Exactly solvable pieces for the spin-3/2 Heisenberg model on the stacked kagome lattice, J = (−1, 2/3)

Spins 3/2 sit on the infinite stacked kagome lattice (identical layers directly above each other). Its 3D cell has three sites (A1 to A3), and A2(0,1,0) is A2 shifted by (0,1,0) cells. Each cell's nine bonds form two symmetry classes:
class 1, J₁ = −1: A1–A2, A1–A2(0,1,0), A1–A3, A1–A3(−1,1,0), A2–A3, A2–A3(−1,0,0) (in a layer, making sheets)
class 2, J₂ = 2/3: A1–A1(0,0,1), A2–A2(0,0,1), A3–A3(0,0,1) (between layers, making chains)
H = Σ J Sᵢ·Sⱼ counts each bond once, with ħ = 1. Bound the ground-state energy per site, e.

Decimal bounds are rounded outwards (lower ones down, upper ones up). Gaps and percentages come from the printed numbers.

Let cₖ be the mean of ⟨S·S⟩ over class k. The classes have 2 and 1 bonds per site, so e = −2c₁ + (2/3)c₂. An operator inequality on a small piece, averaged over its symmetry copies, constrains c₁ and c₂ in any state. Minimizing e under such constraints gives a lower bound. A piece's sites are numbered as listed, and a sum of spins shares its letter with its quantum number.

Single bonds allow −15/4 ≤ c₁, c₂ ≤ 9/4, so e ≥ −7, with the optimum c = (9/4, −15/4).

Stars.
(a) On the two-arm star {A1, A1(0,0,1), A1(0,0,−1)}, K = S₂+S₃ and T = S₁+K give S₁·K = (1/2)T(T+1) − (1/2)K(K+1) − 15/8, with minimum −6 at (K, T) = (3, 3/2) (next −9/2 at (2, 1/2), then −7/2 at (3, 5/2)). Its two bonds of class 2 give 2c₂ ≥ −6, which the last optimum's −15/2 violates.
By c₁ ≤ 9/4 and (a), e = 2(−c₁) + (1/3)(2c₂) ≥ −9/2 − 2 = −13/2, now at c = (9/4, −3).

Simplices gain nothing, as c = (9/4, −3) still satisfies the one inequality kept for these pieces: 3c₁ ≥ −21/4, from equal weights on the triangle {A1, A2, A3}.

Complete multipartite pieces gain nothing, as c = (9/4, −3) still satisfies the one inequality kept for these pieces: 2c₁ + 2c₂ ≥ −12, from equal weights on the square {A1, A2(0,0,1), A2, A1(0,0,1)} (opposite corners first).

Pieces with weighted inner bonds gain nothing, as c = (9/4, −3) still satisfies all 18 inequalities kept for these pieces, which aren't listed here.

Trial states give upper bounds.
Put the whole cell up, reversing with each step along the third axis. Then 0 of 6 and 3 of 3 bonds are antiparallel, so c = (9/4, −9/4) and e ≤ −6.
On each antiparallel bond, with i up and j down, now apply exp(−2iθ SˣᵢSʸⱼ), and write s = sin θ, u = cos θ. These gates commute, and a partner of spin S shortens a site's mean spin by u^(2S). Summing 2S over a site's partners gives m = 6. With g = uᵐ⁻¹, a gated bond's ⟨S·S⟩ is multiplied by gᵢgⱼ + s(gᵢ + gⱼ), and any other's by u^(2S) for each partner that its ends don't share:
  c₁ = (9/4)u¹²
  c₂ = −(9/4)u¹⁰ − (9/2)su⁵
At s = 0.04, c ≈ (2.2285, −2.4113) and e ≤ −6.0645.

Each row keeps the pieces above it, except in the last column. Gaps run from the exact fractions above to the −6.0645 of the gated state, relative to its magnitude.
pieces added | inequalities kept for these pieces (the strongest for each left side) | e ≥ | gap | e ≥ from these and single bonds
single bonds | 4 | −7.0000 | 15% | −7.0000
stars | 6 | −6.5000 | 7.2% | −6.5000
simplices | 1 | −6.5000 | 7.2% | −7.0000
complete multipartite pieces | 1 | −6.5000 | 7.2% | −7.0000
pieces with weighted inner bonds | 18 | −6.5000 | 7.2% | −7.0000
Of the inequalities kept in all rows together, 23 aren't printed above, as no bound in the table needs them.

So −6.5000 ≤ e ≤ −6.0645. The gated state leaves slack 0.0215 in c₁ ≤ 9/4 and 1.1774 in (a). Multiplied by 2 and 1/3, that is 10% and 90% of the gap of 0.4355. With e ≤ −6.0645, single bonds and the lettered inequalities force c₁ ≥ 2.032; −3.000 ≤ c₂ ≤ −2.346. Separable pairs have c₂ ≥ −9/4, so there are entangled bonds in class 2.